Moment hierarchy for a compass-type model on the rhombus-decorated CdSO₄ net, K = (1, 1)

Spins 1/2 with Pauli matrices σ = (X, Y, Z) sit on the infinite CdSO₄ net with every bond replaced by two paths of two bonds. Its 3D cell has ten sites (A1, A2, B1 to B4, C1 to C4), and B4(−1,0,0) is B4 shifted by (−1,0,0) cells. Each cell's 16 bonds form two symmetry classes:
class 1, K₁ = 1: x-bonds A1–B1, A1–B4(−1,0,0), A2–B2(0,1,0), A2–B3(0,−1,0); y-bonds A1–B1(−1,0,0), A1–B4, A2–B2, A2–B3 (making one-dimensional strands)
class 2, K₂ = 1: x-bonds A1–C1, A1–C4(0,0,−1), A2–C2, A2–C3(0,0,1); y-bonds A1–C2, A1–C3, A2–C1, A2–C4 (making one-dimensional strands)
H = Σ K σᵞᵢσᵞⱼ counts each bond once. Here γ is the bond's own axis. Bound the ground-state energy per site, e.

Bounds and proved ranges are rounded outwards (lower ends down, upper ends up). Gaps and percentages come from the printed numbers.

Let k₁, k₂ be the means of ⟨σᵞσᵞ⟩ over each class. Then e = 0.8 k₁ + 0.8 k₂. A symmetry that permutes the bonds' axes permutes X, Y and Z with them, by a rotation that includes time reversal if the permutation is odd. Squares give a first bound. Products are symmetrized, so that anticommuting strings cancel, and a string outside H is bounded by ±1.
Call A1 site 0 and B1, B4(−1,0,0), B4, B1(−1,0,0), C1, C4(0,0,−1), C2, C3 sites 1 to 8, with T₁ = X₀X₁+X₀X₂+Y₀Y₃+Y₀Y₄ and T₂ = X₀X₅+X₀X₆+Y₀Y₇+Y₀Y₈. For V = 5.7 + T₁ + T₂,
  0 ≤ V² = 32.49 + 11.4 T₁ + 11.4 T₂ + T₁² + 2T₁T₂ + T₂².
On average T₁ = 4k₁, T₂ = 4k₂, T₁² ≤ 8, T₁T₂ ≤ 8 and T₂² ≤ 8, so 45.6 k₁ + 45.6 k₂ ≥ −64.49.
Multiplying by 1/57 gives e ≥ −1.1315.

Any state bounds e from above. These repeat a unit along the given cell vectors, perhaps with commuting or disjoint gates on top, so that interval arithmetic can evaluate them on the infinite lattice.
optimized unit | repeated by | e ≤
ten unentangled spins | (1,0,0) (0,1,0) (0,0,1) | −0.8 + 10⁻⁶
ten spins with 16 commuting gates exp(−iθSᶻSᶻ), one a bond, in local axes | (1,0,0) (0,1,0) (0,0,1) | −0.8827
one 14-site and one 6-site cluster | (1,0,0) (0,2,0) (0,1,−1) | −0.8731
one 14-site and one 6-site cluster joined by four 4-site gates | (1,0,0) (0,2,0) (0,1,−1) | −0.8937

The matrix ⟨P†Q⟩ over any list of operators is positive semidefinite in every state. A ground state averaged over symmetries keeps its energy, so entries can be equated under translations and 8 point operations, and many vanish or coincide by spin symmetries and time reversal. Optimizing over the remaining entries, or moments, is a semidefinite program, whose dual certificate is verified in interval arithmetic. Lists are centred on A1, B1 and C1, with 1 included, and reach is the sum of an operator's sites' distances from the centre, in bonds. For example, with A1, B1, B4, C1 as sites 0 to 3, the matrix's real part includes
P \ Q | X₀ | X₁ | X₃ | iZ₀Y₂
X₀ | 1 | k₁ | k₂ | k₁
X₁ | k₁ | 1 | ⟨X₁X₃⟩ | 0
X₃ | k₂ | ⟨X₁X₃⟩ | 1 | 0
iZ₀Y₂ | k₁ | 0 | 0 | 1

rung | operators added (how many at each centre) | moments | e ≥ | relative gap to −0.8937 | uncertified k₁, k₂ | seconds
1 | X, Y, Z to reach 1 (27+9+9); H's own bond strings to reach 1 (8+2+2) | 6 | −1.1314 | 27% | −0.71, −0.71 | <0.1
2 | X, Y, Z to reach 6 (453+540+528); H's own bond strings to reach 7 (64+64+64) | 478 | −1.1314 | 27% | −0.71, −0.71 | 0.2
3 | other Pauli strings on bonds to reach 11 (1664+1664+1664) | 492 | −0.9923 | 11% | −0.62, −0.62 | 0.3
4 | products of spins two steps apart to reach 4 (720+558+558) | 1210 | −0.9404 | 5.2% | −0.59, −0.59 | 1
5 | three-spin products to reach 3 (972+405+405) | 1210 | −0.9238 | 3.4% | −0.58, −0.58 | 2
6 | products of spins two steps apart to reach 8 (2664+2178+2178); three-spin products to reach 5 (1080+1566+1566) | 3960 | −0.9210 | 3.1% | −0.58, −0.58 | 26
Three-spin products live on connected triples.

Starting from rung 5's −0.9238, each group of operators is either dropped or extended by one shell, and the extensions' gains were used to choose rung 6:
operators | e ≥ if dropped | next reach (how many) | moments | e ≥ if extended
X, Y, Z | −0.9282 | not run | – | –
H's own bond strings | −0.9261 | 9 (136+100+100) | 2176 | −0.9235
other Pauli strings on bonds | −0.9251 | not run | – | –
products of spins two steps apart | −0.9390 | 6 (1368+1206+1206) | 1942 | −0.9214
three-spin products | −0.9404 | 4 (1080+432+432) | 1414 | −0.9237
Dropping three-spin products costs most, 0.0166 or 55% of that rung's gap. Of the extensions that were run, that of products of spins two steps apart gains most, 0.0024 or 8.0% of that rung's gap. Adding other Pauli strings on bonds gained 0.1391 at first, but only 0.0013 of that is lost by dropping them now.

Rung 6 raises the −1.1315 worked out above to −0.9210, with a separate certificate that isn't printed. So −0.9210 ≤ e ≤ −0.8937, which is 0.0937 to 0.1210 below the unentangled state's −0.8. Minimizing and maximizing a mean under rung 5 and e ≤ −0.8937 bounds it too.
symmetry-averaged mean | rung 6, uncertified | best trial state | proved range
k₁ | −0.576 | −0.558 | −0.606 to −0.511
k₂ | −0.576 | −0.559 | −0.606 to −0.511

At other values of K₂, rung 5 and a state with commuting gates, its repeating unit and angles chosen afresh for each row, give these bounds, beside the rung's uncertified means:
K₂ | e ≥ | e ≤ | relative gap | k₁ | k₂
0.25 | −0.5869 | −0.5634 | 4.2% | −0.60 | −0.53
0.5 | −0.6959 | −0.6662 | 4.5% | −0.59 | −0.56
0.75 | −0.8089 | −0.7732 | 4.6% | −0.58 | −0.57
1.25 | −1.0397 | −0.9937 | 4.6% | −0.57 | −0.58
1.5 | −1.1565 | −1.1059 | 4.6% | −0.57 | −0.59
2 | −1.3918 | −1.3325 | 4.5% | −0.56 | −0.59